The Lipkin–Meshkov–Glick model with 80 fermions: bounds from sums of squares

80 fermions occupy two 80-fold levels a distance 40 apart, in the multiplet of largest quasi-spin. They have the pair-scattering term −(S₊² + S₋²)/2 and an exchange term 2 (S_x² + S_y²). On the 81 states of S = 40, with [S_x, S_y] = iS_z,
H = S_x² + 3 S_y² + 40 S_z.
Bound the lowest eigenvalue E.

Bounds are rounded outwards (lower ones down, upper ones up). Gaps and percentages come from the printed numbers, unless stated otherwise.

A coherent state along the unit vector n has ⟨S_x²⟩ = 1580 n_x² + 20, so ⟨H⟩ = 1580 n_x² + 4740 n_y² + 1600 n_z + 80. At n = (0, 0, −1), E ≤ −1520.00. At the unrounded minimum the curvatures of ⟨H⟩/S are 119.0 and 277.0, so harmonic fluctuations would lower its −1520.000 by (√277.0 − √119.0)²/4, to −1528.221 (uncertified). With m the projection on the unrounded best n, the states m = 39 and 38 lie 198 and 392 above m = 40, and |⟨40|H|38⟩| ≈ 56.2. Mixing m ≥ 38 gives E ≤ −1527.901, m ≥ 36 gives E ≤ −1528.378 and m ≥ 32 gives E ≤ −1528.405.

Berezin–Lieb. H is an integral over coherent-state projectors, which resolve the identity, of a function found by S_x → 41 n_x and S_x² → 41·41.5 n_x² − 20.5. So E is at least that function's minimum on the sphere. The function is 1701.5 n_x² + 5104.5 n_y² + 1640 n_z − 82. Adding 816.72 (n² − 1) and completing squares, E ≥ −82 − 816.72 − 820²/816.72 ≥ −1722.02.

Real squares. Adding 0.49 times the Casimir S_x² + S_y² + S_z² = 1640 gives H + 803.6 = 1.49 S_x² + 3.49 S_y² + 0.49 S_z² + 40 S_z. Completing each square, E ≥ −803.6 − 20²/0.49 ≥ −1619.93. Equality would need the sharp values S_x = 0, S_y = 0 and S_z ≈ −40.8, against ΔS_x ΔS_y ≥ |⟨S_z⟩|/2 ≈ 20.4.

Complex squares are positive too, and bring in the commutators:
A = 1.4723 S_x − 2.261 iS_y, A†A = 2.16766729 S_x² + 5.112121 S_y² + 3.3288703 S_z,
B = 0.4723 S_z + 18.8695, B†B = 0.22306729 S_z² + 17.8241297 S_z + 356.05803025.
With 0.4723 times the Casimir,
H + 774.572 = 1.4723 S_x² + 3.4723 S_y² + 0.4723 S_z² + 40 S_z = A†A/1.4723 + B†B/0.4723 + r S_y² − 18.8695²/0.4723,
where r = 3.4723 − 2.261²/1.4723 ≈ 9.9×10⁻⁵ > 0. So E ≥ −774.572 − 18.8695²/0.4723 ≥ −1528.454.

Diagonalization gives E ≤ −1528.40525, which is about 8.41 below the best coherent state's −1520.000. Gaps are shares of that 8.41. The ground state's unrounded moments give ⟨A†A/1.4723⟩ ≈ 0.00031, ⟨B†B/0.4723⟩ ≈ 0.046 and ⟨r S_y²⟩ ≈ 0.0013. The harmonic estimate is too high by 2.2%. The best sums of squares of polynomials of degree d in the spin give these bounds, beside the (uncertified) moments of their dual solutions. Each row has its own certificate, which isn't printed, so d = 1 can beat the rounded squares above.
d | operators | E ≥ | gap | ⟨S_x²⟩ | ⟨S_y²⟩ | ⟨S_z²⟩ | ⟨S_z⟩ | time
1 | 4 | −1528.45178 | 0.55% | 30.68 | 13.01 | 1596.31 | −39.95 | 30 ms
2 | 9 | −1528.40526 | 0.00012% | 30.60 | 13.04 | 1596.36 | −39.95 | 70 ms
exact | – | −1528.40526 | – | 30.60 | 13.04 | 1596.36 | −39.95 | –

For other spins, with the linear terms multiplied by S/40, the energy, that scale and each method's gap are below. The row S = 40 uses the figures above, and the others unrounded ones.
S | E ≤ | scale | Berezin–Lieb | real squares | d = 1 | d = 2
10 | −82.14 | 2.15 | 2322% | 1059% | 2.0% | ≤0.01%
20 | −364.23 | 4.23 | 2311% | 1079% | 1.1% | ≤0.01%
40 | −1528.40 | 8.41 | 2302% | 1088% | 0.55% | 0.00012%
80 | −6256.75 | 16.8 | 2300% | 1094% | 0.28% | ≤0.01%